A particle in a polyomino of 13 squares

· A B C D · E ·
F G H I J K L M

A to M are unit squares. Bound the lowest eigenvalue λ of the continuum −∇² in the lettered region, with ψ = 0 on its walls. Which shared edges matter most to the lower bound?

Bounds are rounded outwards (lower ones down, upper ones up). Gaps, losses and percentages come from the printed bounds.

Enlarging the region lowers λ, so the enclosing 8×2 box gives λ ≥ π²(1/64 + 1/4) ≥ 2.621. Rounding it into a disc of the same area 13 also lowers it (Faber–Krahn), so λ ≥ 2.4048²π/13 ≥ 1.397. Along a wall-to-wall chord of length ℓ, the kinetic energy is at least π²/ℓ² per unit probability. Summed over the axis-parallel chords through a point, 1/ℓ² is 1/64 + 1/4 = 17/64 in G, H, I, J and L; 1/16 + 1/4 = 5/16 in A, B, C and D; 1/64 + 1 = 65/64 in F, K and M; 1/4 + 1 = 5/4 in E. So λ ≥ 17π²/64 ≥ 2.621.

The inscribed 4×2 rectangle ABCDGHIJ gives λ ≤ 5π²/16 ≤ 3.085. A better trial state mixes the normalized ground states of two rectangles, each extended by zero: u₁ on ABCDGHIJ (4×2, level 3.085) and u₂ on FGHIJKLM (8×1, level 10.03). Where they overlap, (∫uᵢuⱼ, ∫∇uᵢ·∇uⱼ) is (0.470, 1.24) for u₁u₂. These are rounded to the safe side, and ψ = 25u₁ + u₂ has ∫ψ² ≥ 649.5 and ∫|∇ψ|² ≤ 2000.155, so λ ≤ 3.080.

Hersch's method gives each shared edge its own number p, and adds p∫ψ² over that edge to the energy on one side and −p∫ψ² on the other, which changes nothing in total. Each square then separates into intervals with these Robin coefficients at their ends (∞ at walls), and λ is at least the lowest square's level. The table gives each interval's two coefficients and its ground state, with rounded constants and coordinates measured within the square, and adds up the exact levels, each rounded down.

square | x ends: ground state | y ends: ground state | level ≥
A | (∞, −0.65): sin(0.990x) | (−0.21, ∞): sin(1.42(1−y)) | 0.979 + 2.028 = 3.007
B | (0.65, 0): cos(0.729(1−x)) | (0, ∞): cos(πy/2) | 0.530 + 2.467 = 2.997
C | (0, 0.65): cos(0.729x) | (0, ∞): cos(πy/2) | 0.530 + 2.467 = 2.997
D | (−0.65, ∞): sin(0.990(1−x)) | (−0.21, ∞): sin(1.42(1−y)) | 0.979 + 2.028 = 3.007
E | (∞, ∞): sin(πx) | (−2.64, ∞): sinh(2.61(1−y)) | 9.869 − 6.821 = 3.048
F | (∞, −2.64): sinh(2.61x) | (∞, ∞): sin(πy) | −6.821 + 9.869 = 3.048
G | (2.64, −0.66): sin(0.378x + 0.14) | (∞, 0.21): sin(1.69y) | 0.142 + 2.870 = 3.012
H | (0.66, 0): cos(0.733(1−x)) | (∞, 0): sin(πy/2) | 0.537 + 2.467 = 3.004
I | (0, 0.66): cos(0.733x) | (∞, 0): sin(πy/2) | 0.537 + 2.467 = 3.004
J | (−0.66, 2.61): sin(0.371(1−x) + 0.14) | (∞, 0.21): sin(1.69y) | 0.137 + 2.870 = 3.007
K | (−2.61, 1.69): cosh(2.62(1−x) + 0.77) | (∞, ∞): sin(πy) | −6.844 + 9.869 = 3.025
L | (−1.69, 2.64): sinh(1.66(1−x) + 0.74) | (∞, 2.64): sin(2.40y) | −2.765 + 5.775 = 3.010
M | (−2.64, ∞): sinh(2.61(1−x)) | (∞, ∞): sin(πy) | −6.821 + 9.869 = 3.048

Hence λ ≥ 2.997, set by B and C. Subdividing tightens this. Each row below uses the optimal p on its grid for the lower bound, and Rayleigh–Ritz with piecewise biquadratic functions for the upper one. Graded parts grow as 1:3:5:… from both ends.

parts per side | numbers p | functions | lower | upper | gap/upper | time
1 | 15 | 31 | 3.003 | 3.058 | 1.8% | 8 ms
2 equal | 82 | 165 | 3.013 | 3.036 | 0.76% | 20 ms
4 equal | 372 | 745 | 3.0226 | 3.0324 | 0.32% | 40 ms
8 equal | 1576 | 3153 | 3.0272 | 3.0316 | 0.15% | 0.1 s
8 graded | 1576 | 3153 | 3.0291 | 3.0312 | 0.069% | 0.1 s
16 graded | 6480 | 12961 | 3.03049 | 3.03109 | 0.020% | 0.7 s

The certificate's 2.997 closes 92% of the gap between the chords' 2.621 and the upper bound 3.03109.

The undivided squares give 3.003 with optimal p. Here one edge at a time is held at p = 0, a plain Neumann cut, and the others are re-optimized.

edge | size of its best p | λ ≥ | loss
F–G | 2.65 | 2.920 | 0.083
J–K | 2.61 | 2.920 | 0.083
G–H or I–J | 0.67 | 2.930 | 0.073
A–B or C–D | 0.65 | 2.933 | 0.070
D–J | 0.22 | 2.995 | 0.008
A–G | 0.21 | 2.996 | 0.007
K–L | 1.69 | 3.003 | <0.001
E–L or L–M | 2.65 | 3.003 | <0.001
C–I or B–H | 0.003 | 3.003 | <0.001
B–C or H–I | 0.0004 | 3.003 | <0.001